A ground-state bootstrap for the Heisenberg chain with second-neighbour Ising bonds

Each site n ∈ ℤ has a spin ½, with Pauli matrices Xₙ, Yₙ, Zₙ, and

H = Σₙ [XₙXₙ₊₁ + YₙYₙ₊₁ + ZₙZₙ₊₁ − 0.75 ZₙZₙ₊₂].

Without a trial state, bound ⟨XₙXₙ₊₂⟩ and the energy per site, e, in every translation-invariant ground state.

Bounds are rounded outwards (lower ones down, upper ones up). Widths and percentages come from the printed bounds.

A ground state is stationary and no local operator A can lower its energy, so ⟨[H, A]⟩ = 0 and ⟨A†[H, A]⟩ ≥ 0. Here

[H, Xₙ] = 2i(−Yₙ₋₁Zₙ + Zₙ₋₁Yₙ + YₙZₙ₊₁ − ZₙYₙ₊₁ − 0.75Zₙ₋₂Yₙ − 0.75YₙZₙ₊₂),
[H, Yₙ] = 2i(Xₙ₋₁Zₙ − Zₙ₋₁Xₙ − XₙZₙ₊₁ + ZₙXₙ₊₁ + 0.75Zₙ₋₂Xₙ + 0.75XₙZₙ₊₂),
[H, Zₙ] = 2i(−Xₙ₋₁Yₙ + Yₙ₋₁Xₙ + XₙYₙ₊₁ − YₙXₙ₊₁).

A semidefinite program over locally translation-invariant density matrices on four spins gives only ⟨XₙXₙ₊₂⟩ ≥ −1. Each line adds one equation, or the real part of one inequality, rescaled and with its strings translated to the origin. It was picked for its gain and brevity, from up to 12 violated ones tried at that step. Its value at the previous optimum and the program's new bound follow. Any last steps that gained almost nothing are left out.
- A = X₁X₂ − 2Y₁Y₂ − 2Z₁Z₂: ⟨16X₁X₂ + 10Y₁Y₂ + 4Z₁Z₂ − 16X₁X₃ + 8Y₁Y₃ − 7Z₁Z₃ − 6Z₁Z₄⟩ ≤ 0 (was 16.00), and now ⟨XₙXₙ₊₂⟩ ≥ −0.656.
- A = X₂ + iY₁Z₂ − iZ₁Y₂: ⟨16Y₁Y₂ + 13Z₁Z₂ − 8X₁X₃ + 4Y₁Y₃ − 5Z₁Z₃ − 3Z₁Z₄⟩ ≤ −8 (was −5.69), and now ⟨XₙXₙ₊₂⟩ ≥ −0.638.

Starting afresh from ⟨XₙXₙ₊₂⟩ ≤ 1:
- A = X₁ − 2iY₁Z₂ − iZ₁Y₂: ⟨8X₁X₂ + 8Y₁Y₂ + 5Z₁Z₂ + 8X₁X₃ − 2Y₁Y₃ − 5Z₁Z₃ − 3Z₁Z₄⟩ ≤ −2 (was 8.00), and now ⟨XₙXₙ₊₂⟩ ≤ 0.979.
- A = X₁ − iY₁Z₂: ⟨8Y₁Y₂ + 5Z₁Z₂ − 2Z₁Z₃ − 3Z₁Z₄⟩ ≤ −4 (was −1.91), and now ⟨XₙXₙ₊₂⟩ ≤ 0.874.
- A = X₁ − 2X₂ + 2iZ₁Y₂: ⟨8X₁X₂ − 44Y₁Y₂ − 32Z₁Z₂ − 8Y₁Y₃ + 11Z₁Z₃ + 12Z₁Z₄⟩ ≥ 24 (was 18.21), and now ⟨XₙXₙ₊₂⟩ ≤ 0.865.
- A = X₁X₂ − Y₁Y₂ + Z₁Z₂: ⟨4X₁X₂ + 4Y₁Y₂ + Z₁Z₂ + 4X₁X₃ − 4Y₁Y₃ − 2Z₁Z₃ − 3Z₁Z₄⟩ ≤ 0 (was 1.36), and now ⟨XₙXₙ₊₂⟩ ≤ 0.830.

Starting afresh from e ≤ 1.388:
- A = 2Z₂ + iX₁Y₂ − iY₁X₂: ⟨14X₁X₂ + 14Y₁Y₂ − Z₁Z₂ + 4X₁X₃ + 4Y₁Y₃ − 10Z₁Z₃ + 3Z₁Z₄⟩ ≤ −8 (was 27.77), and now e ≤ 0.251.
- A = Y₁ − Y₂ − 2iZ₁X₂: ⟨14X₁X₂ + 11Z₁Z₂ + 4X₁X₃ − 5Z₁Z₃ − 3Z₁Z₄⟩ ≤ −8 (was 3.00), and now e ≤ −0.473.
- A = 2X₁ − iY₁Z₂ + iZ₁Y₂: ⟨4X₁X₂ − 14Y₁Y₂ − 11Z₁Z₂ + 4X₁X₃ − 4Y₁Y₃ + 5Z₁Z₃ + 3Z₁Z₄⟩ ≥ 8 (was −3.09), and now e ≤ −0.718.

The state may be averaged over complex conjugation and over the Pauli strings that commute with H, which settles many equations. With the remaining ones that fit the window (for single strings A within it), and the inequalities of all A on k adjacent spins, the bounds are as follows. Widths are those of e, relative to the estimate |e| ≈ 2.13902 from the trial state below.

spins | k | equations | ⟨XₙXₙ₊₂⟩ | e | width / |e| | time
3 | 1 | 0 | −1 to 1 | −2.388 to 0.001 | 112% | 0.07 s
4 | 2 | 0 | −0.445 to 0.801 | −2.388 to −1.090 | 61% | 0.08 s
5 | 3 | 6 | −0.020 to 0.303 | −2.227 to −1.519 | 33% | 0.3 s
6 | 4 | 24 | 0.054 to 0.263 | −2.227 to −1.762 | 22% | 5 s

A matrix-product state of bond dimension 32 has ⟨XₙXₙ₊₂⟩ = 0.0803 and proves e ≤ −2.13902. On six spins:

conditions | ⟨XₙXₙ₊₂⟩
equations only | −0.855 to 0.936
equations, k = 1 | −0.768 to 0.832
equations, k = 2 | −0.133 to 0.458
equations, k = 3 | 0.016 to 0.270
equations, k = 4 | 0.054 to 0.263
e ≤ −2.13902 only | −0.127 to 0.415
equations, k = 4, e ≤ −2.13902 | 0.064 to 0.163

The interval from commutators, of width 0.209, is 2.6 times narrower than the one from the trial energy, of width 0.542. On six spins positivity alone gives e ≥ −2.227, and commutators add nothing to these digits. Without a trial state, the best bounds are 0.054 ≤ ⟨XₙXₙ₊₂⟩ ≤ 0.263 and −2.227 ≤ e ≤ −1.762. They come from the first table's row for six spins. The programs' certificates are not printed.